Order of two Bloch levels at Γ in a simple cubic lattice with space group Pa3̄

A particle in the infinite continuum has H = −∇² + V, with

V = 0.5 C₁
C₁ = cos(2x + y) − cos(2x − y) + cyclic

Lengths are in units of a/2π and energies of (2πħ/a)²/2m, for a cube of side a. Reciprocal vectors G = (h, j, l) have integer entries, and |G|² = h² + j² + l².

At Bloch vector k = (0, 0, 0), sector A is even under (x, y, z) → (−x, −y, −z), and odd under (−x + π, y + π, z) and (x, −y + π, z + π). Sector B is even under (−x + π, y + π, z) and (x, −y + π, z + π), and odd under (−x, y + π, −z + π). Bound their lowest levels, E_A and E_B, and Δ = E_B − E_A. “+ cyclic” adds the two images, under x → y → z → x, of all the terms before it in its sum.

Bounds are rounded outwards (lower ones down, upper ones up). Percentages and bounds on Δ come from the printed numbers.

Term by term V ≥ −(0.5×6) = −3, and subdividing the cell proves V ≥ v = −2.31.

Sector A has symmetrized waves of kinetic energy 1, 2, 2, …, of which twelve are needed.

function | kinetic energy t | mean square
f₁ = cos y | 1 | 1/2
f₂ = sin y sin z | 2 | 1/4
f₃ = sin x sin y cos z | 3 | 1/8
f₄ = sin 2x sin z | 5 | 1/4
f₅ = cos y cos 2z | 5 | 1/4
f₆ = sin x cos y sin 2z | 6 | 1/8
f₇ = sin 2x sin 2y | 8 | 1/4
f₈ = sin 2x cos 2y sin z | 9 | 1/8
f₉ = cos 3y | 9 | 1/2
f₁₀ = sin 3y sin z | 10 | 1/4
f₁₁ = sin x sin y cos 3z | 11 | 1/8
f₁₂ = cos 3y cos 2z | 13 | 1/4

C₁f₁ = −f₂ − 2 f₆ − f₇ − f₁₀
Vf₁ = −0.5 f₂ − f₆ − 0.5 f₇ − 0.5 f₁₀
C₁f₂ = −(1/2) f₁ − f₃ − f₄ + (1/2) f₅ + f₈ + (1/2) f₉ + f₁₁ − (1/2) f₁₂
Vf₂ = −0.25 f₁ − 0.5 f₃ − 0.5 f₄ + 0.25 f₅ + 0.5 f₈ + 0.25 f₉ + 0.5 f₁₁ − 0.25 f₁₂

So f₁ has energy θ = 1, and squared couplings (after normalization) w₂ = 0.5²/2 = 0.125, w₆ = 1²/4 = 0.25, w₇ = 0.5²/2 = 0.125 and w₁₀ = 0.5²/2 = 0.125. Orthogonal to f₁ and f₂, H ≥ t + v ≥ 2 − 2.31 = −0.31. So E = −0.32 is a lower bound if the Schur complement of H − E on f₁ and f₂ is nonnegative. Each other function lowers that by at most the product of its couplings over t + v − E, which leaves 1/2 × [[a, b], [b, c]], with
a = 1.32 − 0.25/4.01 − 0.125/6.01 − 0.125/8.01 ≥ 1.221
c = 1.16 − 0.0625/1.01 − 0.15625/3.01 − 0.125/7.01 − 0.0625/9.01 − 0.03125/11.01 ≥ 1.018
b = −0.25
As a > 0 and ac ≥ b², E_A ≥ −0.32. From above, f₁ + u f₂ has energy (1 − 0.5 u + u²)/(1 + 0.5 u²), and u = 0.45 gives E_A ≤ 0.89.

Sector B starts at t = 1, 2, 3, …, of which twelve are needed.

function | t | mean square
g₁ = sin x | 1 | 1/2
g₂ = cos x sin y | 2 | 1/4
g₃ = cos x cos y sin z | 3 | 1/8
g₄ = sin 2z | 4 | 1/2
g₅ = sin x cos 2y | 5 | 1/4
g₆ = sin x sin 2y sin z | 6 | 1/8
g₇ = cos 2x sin 2z | 8 | 1/4
g₈ = sin 3x | 9 | 1/2
g₉ = sin 2x sin y sin 2z | 9 | 1/8
g₁₀ = cos 3x sin y | 10 | 1/4
g₁₁ = cos x cos 3y sin z | 11 | 1/8
g₁₂ = sin 3x cos 2y | 13 | 1/4

C₁g₁ = −g₂ − g₄ − 2 g₆ + g₇ + g₁₀
Vg₁ = −0.5 g₂ − 0.5 g₄ − g₆ + 0.5 g₇ + 0.5 g₁₀
C₁g₂ = −(1/2) g₁ − g₃ + (1/2) g₅ − (1/2) g₈ − g₉ + g₁₁ + (1/2) g₁₂
Vg₂ = −0.25 g₁ − 0.5 g₃ + 0.25 g₅ − 0.25 g₈ − 0.5 g₉ + 0.5 g₁₁ + 0.25 g₁₂

Here θ = 1, and w₂ = 0.5²/2 = 0.125, w₄ = 0.5² = 0.25, w₆ = 1²/4 = 0.25, w₇ = 0.5²/2 = 0.125 and w₁₀ = 0.5²/2 = 0.125. Keeping g₁ and g₂, with E = 0.5 below 3 − 2.31:
a = 0.5 − 0.25/1.19 − 0.25/3.19 − 0.125/5.19 − 0.125/7.19 ≥ 0.17
c = 0.75 − 0.0625/0.19 − 0.03125/2.19 − 0.125/6.19 − 0.0625/8.19 − 0.03125/10.19 ≥ 0.375
b = −0.25
As a > 0 and ac ≥ b², E_B ≥ 0.5. From above, g₁ + u g₂ has energy (1 − 0.5 u + u²)/(1 + 0.5 u²), and u = 0.45 gives E_B ≤ 0.89.

So far −0.39 ≤ Δ ≤ 1.21, which leaves the order open. Now let P project on a sector's n functions of least kinetic energy, listed above or not. Ritz's upper bound ignores the rest. Schur's lower bound keeps the couplings to them, but lowers V to −2.31 among them. Aronszajn's lowers W = V + 2.31 ≥ 0 to WP(PWP)⁻¹PW, and also bounds the second level, which Temple's inequality needs.

sector | n | Ritz (upper) | Schur | Aronszajn | Temple | (upper − best lower)/splitting | time
A | 1 | 1.00 | −0.41 | −0.35 | no bound | 2119% | 5 ms
A | 3 | 0.89 | 0.47 | 0.57 | no bound | 502% | 5 ms
A | 7 | 0.88 | 0.74 | 0.75 | 0.24 | 204% | 6 ms
A | 19 | 0.7935 | 0.7893 | 0.7895 | 0.7536 | 6.3% | 7 ms
A | 43 | 0.79038 | 0.79016 | 0.79017 | 0.78643 | 0.33% | 11 ms
A | 100 | 0.79019132 | 0.79019086 | 0.79019087 | 0.79017549 | 0.00071% | 31 ms
B | 1 | 1.00 | −0.42 | −0.36 | no bound | 2135% | 4 ms
B | 3 | 0.89 | 0.55 | 0.59 | 0.04 | 471% | 3 ms
B | 7 | 0.81 | 0.67 | 0.69 | 0.32 | 188% | 3 ms
B | 16 | 0.743 | 0.721 | 0.722 | 0.608 | 33% | 3 ms
B | 38 | 0.72670 | 0.72646 | 0.72647 | 0.72334 | 0.36% | 6 ms
B | 86 | 0.7264954 | 0.7264934 | 0.7264934 | 0.7264477 | 0.0031% | 18 ms
B | 193 | 0.72649356 | 0.72649355 | 0.72649355 | 0.72649351 | 1.6×10⁻⁵% | 91 ms

Hence −0.06369777 ≤ Δ ≤ −0.06369731, and B is lower. Among all the levels at this k (uncertified), E_A is shared by bands 5 to 7 and E_B is shared by bands 2 to 4.

First-order perturbation theory gives Δ = 0, missing the splitting. Second order gives 1 − 0.125/1 − 0.25/5 − 0.125/7 − 0.125/9 ≈ 0.79325 for A, which is provably too high, by about 4.8% of |Δ|. For B it gives 1 − 0.125/1 − 0.25/3 − 0.25/5 − 0.125/7 − 0.125/9 ≈ 0.70992, which is provably too low, by about 26% of |Δ|.

Against E_A ≈ 0.7902, at n = 7 the Ritz value, 0.8731, is 0.0829 too high and the Schur bound, 0.7422, is 0.0480 too low. The omitted part of the state has mean kinetic energy 7.0 and mean potential −0.2 (uncertified), where the bound assumes −2.31. Giving every omitted function the least of their kinetic energies, 6, makes the Schur bound 0.6946, which multiplies its error by 2.0. Using the floor −3 instead makes the Schur bound 0.7115, which multiplies its error by 1.6.